Casimir bounds for spins 1/2 on a 10-site fragment of the face-centred cubic lattice

All 10 sites have spin s = 1/2. H = Σ J Sᵢ·Sⱼ over 13 bonds:
J = 4 on 1–2, 2–5, 5–6, 6–9, 9–10
J = 1 on 2–3, 3–5, 4–5, 4–6, 5–7, 6–7, 6–8, 8–9
Bound E₀, the lowest of its 1024 energies, by splitting H into solvable pieces.

Bounds are rounded outwards (lower ones down, upper ones up). Gaps, the slack and its shares come from the printed numbers.

If H is a sum of pieces, E₀ is at least the sum of their lowest eigenvalues. S(A) sums the spins on the sites A, so S(A)² = Σ s(s+1) + 2Σ Sᵢ·Sⱼ. Two such spins of sizes a and b, coupled to c (written a ⊗ b → c), have S(A)·S(B) = [c(c+1) − a(a+1) − b(b+1)]/2. Images are under the 4 symmetries generated by (1 10)(2 9)(3 8)(5 6) and (4 7).

Minimizing each bond, E₀ ≥ −5×4×(1/2)×(1/2 + 1) − 8×(1/2)×(1/2 + 1) = −21. That would need S₅·S(2,3,4,6,7) = −5×0.75 = −3.75, below its minimum −1.75.

A star is a site with some of its neighbours. A linear program shares the couplings among stars:
  S₅·S(3,4,6,7) ≥ −(1/2)×(2 + 1) = −1.5; likewise S₆·S(4,5,7,8)
  S₂·S(1,3) ≥ −(1/2)×(1 + 1) = −1; likewise S₉·S(8,10)
  3 S₂·S(1,5) ≥ −3×(1/2)×(1 + 1) = −3; likewise S₉·S(6,10)
  S₅·S(2,6) ≥ −(1/2)×(1 + 1) = −1; likewise S₆·S(5,9)
Pairs in several pieces get their full J: 3 + 1 = 4 on 1–2, 2–5; 4×1 = 4 on 5–6 (and pairs equivalent by symmetry). So E₀ ≥ −2×1.5 − 2×1 − 2×3 − 2×1 = −13. No weights do better: ⟨Sᵢ·Sⱼ⟩ = −0.75 on 1–2, 5–6, 9–10; −0.25 on 2–3, 2–5, 3–5, 4–5, 4–6, 5–7, 6–7, 6–8, 6–9, 8–9 obeys all such inequalities at this energy. But it makes S(4,5,6)² = 2.25 + 2×(−2×0.25 − 0.75) = −0.25, below its minimum 0.75.

Adding triangles:
  S₂·S(1,3,5) ≥ −(1/2)×(3/2 + 1) = −1.25; likewise S₉·S(6,8,10)
  3 S₂·S(1,5) ≥ −3×(1/2)×(1 + 1) = −3; likewise S₉·S(6,10)
  0.5 S(4,5,6)² ≥ 0.5×(1/2)×(3/2) = 0.375; likewise S(5,6,7)²
  S₅·S(3,6) ≥ −(1/2)×(1 + 1) = −1; likewise S₆·S(5,8)
Pairs in several pieces get their full J: 3 + 1 = 4 on 1–2, 2–5; 4×1 = 4 on 5–6 (and pairs equivalent by symmetry). Subtract the squares' s(s+1) terms, 3×0.75 = 2.25. So E₀ ≥ −2×1.25 − 2×3 + 2×0.375 − 2×1 − 2.25 = −12. Bicliques such as S(4,7)·S(5,6) gain nothing.

S(A)², S(B)² and S(A)·S(B) commute, so mixed pieces are solvable too, bonded or not:
  S₂·S(1,3,5) + (1/6) S(1,3,5)² is least at 1/2 ⊗ 3/2 → 1: (−5/4) + (1/6)×(15/4) = −5/8 [2 images]
  (2/3) S₅·S(2,3,6) + (1/9) S(2,3,6)² is least at 1/2 ⊗ 3/2 → 1: (2/3)×(−5/4) + (1/9)×(15/4) = −5/12 [2 images]
  (7/6) S(1,2,5)² ≥ (7/6)×(1/2)×(3/2) = 7/8; likewise S(6,9,10)²
  −(1/3) S₃·S(1,2) + (1/12) S(1,2)² is least at 1/2 ⊗ 1 → 3/2: −(1/3)×(1/2) + (1/12)×2 = 0 [2 images]
  (1/2) S(4,5,6)² ≥ (1/2)×(1/2)×(3/2) = 3/8; likewise S(5,6,7)²
  −(2/9) S₅·S(8,9) + (1/18) S(8,9)² is least at 1/2 ⊗ 1 → 3/2: −(2/9)×(1/2) + (1/18)×2 = 0 [2 images]
  (1/2) S₁·S₂ ≥ −(1/2)×(1/2)×(1/2 + 1) = −3/8; likewise S₉·S₁₀
  −(8/3) S₁·S₅ ≥ −(8/3)×(1/2)×(1/2) = −2/3; likewise S₆·S₁₀
  (2/3) S₅·S₆ ≥ −(2/3)×(1/2)×(1/2 + 1) = −1/2
Pairs in several pieces get their full J: 7/3 + 1 + 1/2 + 1/6 = 4 on 1–2; 1/3 − 1/3 = 0 on 1–3; 7/3 + 1/3 − 8/3 = 0 on 1–5; 1 + 2/9 + 1/9 − 1/3 = 1 on 2–3; 7/3 + 1 + 2/3 = 4 on 2–5; 2/9 − 2/9 = 0 on 2–6, 3–6; 2/3 + 1/3 = 1 on 3–5; 2×1 + 3×2/3 = 4 on 5–6 (and pairs equivalent by symmetry). Subtract the squares' s(s+1) terms, (110/9)×(3/4) = 55/6. So E₀ ≥ −2×5/8 − 2×5/12 + 2×7/8 + 2×3/8 − 2×3/8 − 2×2/3 − 1/2 − 55/6 = −34/3.

Any state's mean energy bounds E₀ from above. A collinear state with 2, 6, 10 down frustrates 3–5, 4–5, 5–7, 8–9 and gives −5×1 − 4×0.25 + 4×0.25 = −5. In a coupled state Sᵢ acts as gᵢS(A) (projection theorem), with g = 1 at first. Joining A to B adds the energy K times the product S(A)·S(B), where K = Σ J gᵢgⱼ over the bonds between them:
  Align S(1,5) to 1: g = 1/2.
  Align S(6,10) to 1: g = 1/2.
  S₃ with S₈, 1/2 ⊗ 1/2 → 0: product (0 − 0.75 − 0.75)/2 = −0.75, K = 0, energy 0.
  S₄ with S₇, 1/2 ⊗ 1/2 → 0: product (0 − 0.75 − 0.75)/2 = −0.75, K = 0, energy 0.
  S(1,5) with S₂, 1 ⊗ 1/2 → 1/2: product (0.75 − 2 − 0.75)/2 = −1, K = 2×4×(1/2) = 4, energy −4; g scales by (2 − 1)/0.75 = 4/3 and −1/3.
  S(1,2,5) with S(6,10), 1/2 ⊗ 1 → 1/2: product (0.75 − 0.75 − 2)/2 = −1, K = 4×(1/2)×(2/3) = 4/3, energy −4/3; g scales by (0.75 − 1)/0.75 = −1/3 and 4/3.
  S(1,2,5,6,10) with S₉, 1/2 ⊗ 1/2 → 0: product (0 − 0.75 − 0.75)/2 = −0.75, K = 2×4×(2/3) = 16/3, energy −4.
So E₀ ≤ −2×4 − 4/3 = −28/3, with S = 0.

method | certified E₀ | relative gap to −10.145
13 bonds | ≥ −21.000 | 107%
+ 64 stars | ≥ −13.000 | 28%
+ 4 triangles | ≥ −12.000 | 18%
+ 1 biclique | ≥ −12.000 | 18%
17 pieces as above | ≥ −11.334 | 12%
best mixed pieces found (0.4 s) | ≥ −11.269 | 11%
SDP, ⟨O†O⟩ ≥ 0 for O linear in the spins (21 moments, <0.1 s) | ≥ −15.563 | 53%
SDP, O quadratic (251 moments, 0.1 s) | ≥ −10.211 | 0.65%
collinear | ≤ −5.000 | 51%
coupled | ≤ −9.333 | 8.0%
diagonalization (blocks ≤ 90, <0.1 s) | −10.146 to −10.145 | 0

Uncertified ⟨Sᵢ·Sⱼ⟩, averaged over images, in the ground state (coupled state in brackets): −0.671 (−0.500) on 1–2, 0.010 (0.000) on 2–3, −0.262 (−0.500) on 2–5, −0.165 (0.000) on 3–5, −0.022 (0.000) on 4–5, −0.571 (−0.333) on 5–6. The last split's slack, −10.145 + 11.334 = 1.189, divides among its pieces by how far their means in that state (from unrounded correlations) exceed their minima:
piece | mean | minimum | share with images
−(8/3) S₁·S₅ | −0.495 | −2/3 | 29%
0.5 S(4,5,6)² | 0.51 | 0.375 | 23%
S₂·S(1,3,5) + (1/6) S(1,3,5)² | −0.550 | −0.625 | 13%
(2/3) S₅·S(2,3,6) + (1/9) S(2,3,6)² | −0.351 | −5/12 | 11%
(2/3) S₅·S₆ | −0.38 | −0.5 | 10%
0.5 S₁·S₂ | −0.336 | −0.375 | 7%
−(2/9) S₅·S(8,9) + (1/18) S(8,9)² | 0.023 | 0 | 4%
−(1/3) S₃·S(1,2) + (1/12) S(1,2)² | 0.019 | 0 | 3%
(7/6) S(1,2,5)² | 0.8817 | 0.875 | 1%
Rounding makes the shares total 101%.

Diagonalization finds S = 1 for the ground state, not the coupled state's 0. It puts other total spins, led by 0, above −10.108, so at least 0.037 higher.